Keeping one direction of a positive remainder for a Hulthén potential with exponential terms

(a) A particle in three dimensions has H = −∇² + V with V = −2/(e^r − 1) − 2e^(−r) (ħ²/2m = 1). E₀ is its lowest energy. Compare V with a solvable potential, then improve that bound by the Cauchy–Schwarz inequality.
(b) As in (a), with V = −10/(e^r − 1) − 2e^(−r).
(c) As in (a), with V = −16/(e^r − 1) − 2e^(−r).

Bounds are rounded outwards (lower ones down, upper ones up). Percentages come from the rounded numbers as printed.

(a) The ground state has no node, so work among s states. On u = rψ, with u(0) = 0, H acts as −u″ + Vu. Put z = 1 − e^(−r) ∈ (0, 1), so that z′ = 1 − z and V = 2z − 2/z.

With the Hulthén potential V₀ = −5/(2z), H₀ has levels eₙ = −(5/2 + (n + 1)²)²/(2n + 2)² while (n + 1)² < 5/2, and a continuum from −5/2. It has φ = z e^(−3r/4) at energy e₀ = −49/16 and a gap Δ = 9/16 above it. The remainder P = V − V₀ − 2 is nonnegative,
  z(V − V₀ − 2) = 1/2 − 2z + 2z² = 2(z − 1/2)² ≥ 0
and dropping it gives E₀ ≥ −49/16 + 2 = −17/16.

Keep instead P ≥ |Pφ⟩⟨Pφ|/⟨P⟩ and H₀ ≥ e₀ + Δ(1 − |φ⟩⟨φ|). Their sum exceeds e₀ by at least the lower eigenvalue δ of a 2 × 2 matrix on the span of φ and Pφ, with trace Δ + ⟨P²⟩/⟨P⟩ and determinant Δ⟨P⟩. Averaging over the normalized φ², ⟨zⁿ⁺¹⟩/⟨zⁿ⟩ = 2(n + 3)/(2n + 9), so ⟨1/z²⟩ = 35/8, ⟨1/z⟩ = 7/4, ⟨z⟩ = 2/3 and ⟨z²⟩ = 16/33. Then
  ⟨P⟩ = ⟨1/(2z) − 2 + 2z⟩ = 7/8 − 2 + 4/3 = 5/24
  ⟨P²⟩ = ⟨1/(4z²) − 2/z + 6 − 8z + 4z²⟩ = 35/32 − 7/2 + 6 − 16/3 + 64/33 = 211/1056
  trace = 9/16 + (211/1056)/(5/24) = 1339/880 and determinant = 15/128
so E₀ ≥ −17/16 + δ = −17/16 + 1339/1760 − √((1339/1760)² − 15/128) > −0.9812. From above, φ itself gives E₀ ≤ −17/16 + 5/24 = −41/48 < −0.8541.

Take u = (1 + z/4)φ with φ = z e^(−7r/8), so that u′/φ = 1/z − 11/8 − 23z/32. Averaging over the normalized φ², ⟨zⁿ⁺¹⟩/⟨zⁿ⟩ = 4(n + 3)/(4n + 19), so ⟨1/z²⟩ = 165/32, ⟨1/z⟩ = 15/8, ⟨z⟩ = 12/19, ⟨z²⟩ = 192/437 and ⟨z³⟩ = 1280/3933. Then
  norm = ⟨1 + z/2 + z²/16⟩ = 1 + 6/19 + 12/437 = 587/437
  kinetic = ⟨1/z² − 11/(4z) + 29/64 + 253z/128 + 529z²/1024⟩ = 165/32 − 165/32 + 29/64 + 759/608 + 69/304 = 2345/1216
  potential = ⟨−2/z − 1 + 15z/8 + z² + z³/8⟩ = −15/4 − 1 + 45/38 + 192/437 + 160/3933 = −2555/828
and E₀ ≤ (2345/1216 − 2555/828)/(587/437) < −0.8615.

So −0.9812 ≤ E₀ ≤ −0.8615, a gap of 14% of the binding energy. Numerically (uncertified) E₀ ≈ −0.86307. On the same scale the lower bounds −1.0625 and −0.9812 miss it by 23% and 14%, and the upper bounds −0.8541 and −0.8615 by 1.0% and 0.18%. The projection recovers 41% of what dropping P lost.

(b) Put z = 1 − e^(−r) ∈ (0, 1), so that z′ = 1 − z and V = −10/z + 8 + 2z.

With the Hulthén potential V₀ = −10/z, H₀ has levels eₙ = −(10 + (n + 1)²)²/(2n + 2)² while (n + 1)² < 10, and a continuum from −10. It has φ = z e^(−9r/2) at energy e₀ = −121/4 and a gap Δ = 18 above it. The remainder P = V − V₀ − 8 is nonnegative,
  V − V₀ − 8 = 2z ≥ 0
and dropping it gives E₀ ≥ −121/4 + 8 = −89/4.

Averaging over the normalized φ², ⟨zⁿ⁺¹⟩/⟨zⁿ⟩ = (n + 3)/(n + 12), so ⟨z⟩ = 1/4 and ⟨z²⟩ = 1/13. Then
  ⟨P⟩ = ⟨2z⟩ = 1/2
  ⟨P²⟩ = ⟨4z²⟩ = 4/13
  trace = 18 + (4/13)/(1/2) = 242/13 and determinant = 9
so E₀ ≥ −89/4 + δ = −89/4 + 121/13 − √((121/13)² − 9) > −21.75328. From above, φ itself gives E₀ ≤ −89/4 + 1/2 = −87/4 = −21.75.

Take u = (1 + z/5)φ with φ = z e^(−47r/10), so that u′/φ = 1/z − 53/10 − 67z/50. Averaging over the normalized φ², ⟨zⁿ⁺¹⟩/⟨zⁿ⟩ = 5(n + 3)/(5n + 62), so ⟨1/z²⟩ = 1482/25, ⟨1/z⟩ = 57/10, ⟨z⟩ = 15/62, ⟨z²⟩ = 150/2077 and ⟨z³⟩ = 625/24924. Then
  norm = ⟨1 + 2z/5 + z²/25⟩ = 1 + 3/31 + 6/2077 = 2284/2077
  kinetic = ⟨1/z² − 53/(5z) + 2541/100 + 3551z/250 + 4489z²/2500⟩ = 1482/25 − 3021/50 + 2541/100 + 10653/3100 + 201/1550 = 21573/775
  potential = ⟨−10/z + 4 + 24z/5 + 28z²/25 + 2z³/25⟩ = −57 + 4 + 36/31 + 168/2077 + 25/12462 = −644981/12462
and E₀ ≤ (21573/775 − 644981/12462)/(2284/2077) < −21.75183.

So −21.75328 ≤ E₀ ≤ −21.75183, a gap of 0.0067% of the binding energy. Numerically (uncertified) E₀ ≈ −21.752100. On the same scale the lower bounds −22.25000 and −21.75328 miss it by 2.3% and 0.0054%, and the upper bounds −21.75000 and −21.75183 by 0.0097% and 0.0012%. The projection recovers 99.8% of what dropping P lost.

(c) Put z = 1 − e^(−r) ∈ (0, 1), so that z′ = 1 − z and V = −16/z + 14 + 2z.

With the Hulthén potential V₀ = −16/z, H₀ has levels eₙ = −(16 + (n + 1)²)²/(2n + 2)² while (n + 1)² < 16, and a continuum from −16. It has φ = z e^(−15r/2) at energy e₀ = −289/4 and a gap Δ = 189/4 above it. The remainder P = V − V₀ − 14 is nonnegative,
  V − V₀ − 14 = 2z ≥ 0
and dropping it gives E₀ ≥ −289/4 + 14 = −233/4.

Averaging over the normalized φ², ⟨zⁿ⁺¹⟩/⟨zⁿ⟩ = (n + 3)/(n + 18), so ⟨z⟩ = 1/6 and ⟨z²⟩ = 2/57. Then
  ⟨P⟩ = ⟨2z⟩ = 1/3
  ⟨P²⟩ = ⟨4z²⟩ = 8/57
  trace = 189/4 + (8/57)/(1/3) = 3623/76 and determinant = 63/4
so E₀ ≥ −233/4 + δ = −233/4 + 3623/152 − √((3623/152)² − 63/4) > −57.917289. From above, φ itself gives E₀ ≤ −233/4 + 1/3 = −695/12 < −57.916666.

Take u = (1 + z/10)φ with φ = z e^(−38r/5), so that u′/φ = 1/z − 42/5 − 24z/25. Averaging over the normalized φ², ⟨zⁿ⁺¹⟩/⟨zⁿ⟩ = 5(n + 3)/(5n + 91), so ⟨1/z²⟩ = 3483/25, ⟨1/z⟩ = 43/5, ⟨z⟩ = 15/91, ⟨z²⟩ = 25/728 and ⟨z³⟩ = 625/73528. Then
  norm = ⟨1 + z/5 + z²/100⟩ = 1 + 3/91 + 1/2912 = 3009/2912
  kinetic = ⟨1/z² − 84/(5z) + 1716/25 + 2016z/125 + 576z²/625⟩ = 3483/25 − 3612/25 + 1716/25 + 864/325 + 72/2275 = 150537/2275
  potential = ⟨−16/z + 54/5 + 116z/25 + 27z²/50 + z³/50⟩ = −688/5 + 54/5 + 348/455 + 27/1456 + 25/147056 = −827298/6565
and E₀ ≤ (150537/2275 − 827298/6565)/(3009/2912) < −57.917097.

So −57.917289 ≤ E₀ ≤ −57.917097, a gap of 0.00033% of the binding energy. Numerically (uncertified) E₀ ≈ −57.9170975. On the same scale the lower bounds −58.250000 and −57.917289 miss it by 0.57% and 0.00033%, and the upper bounds −57.916666 and −57.917097 by 0.00075% and under 0.0001%. The projection recovers 99.9% of what dropping P lost.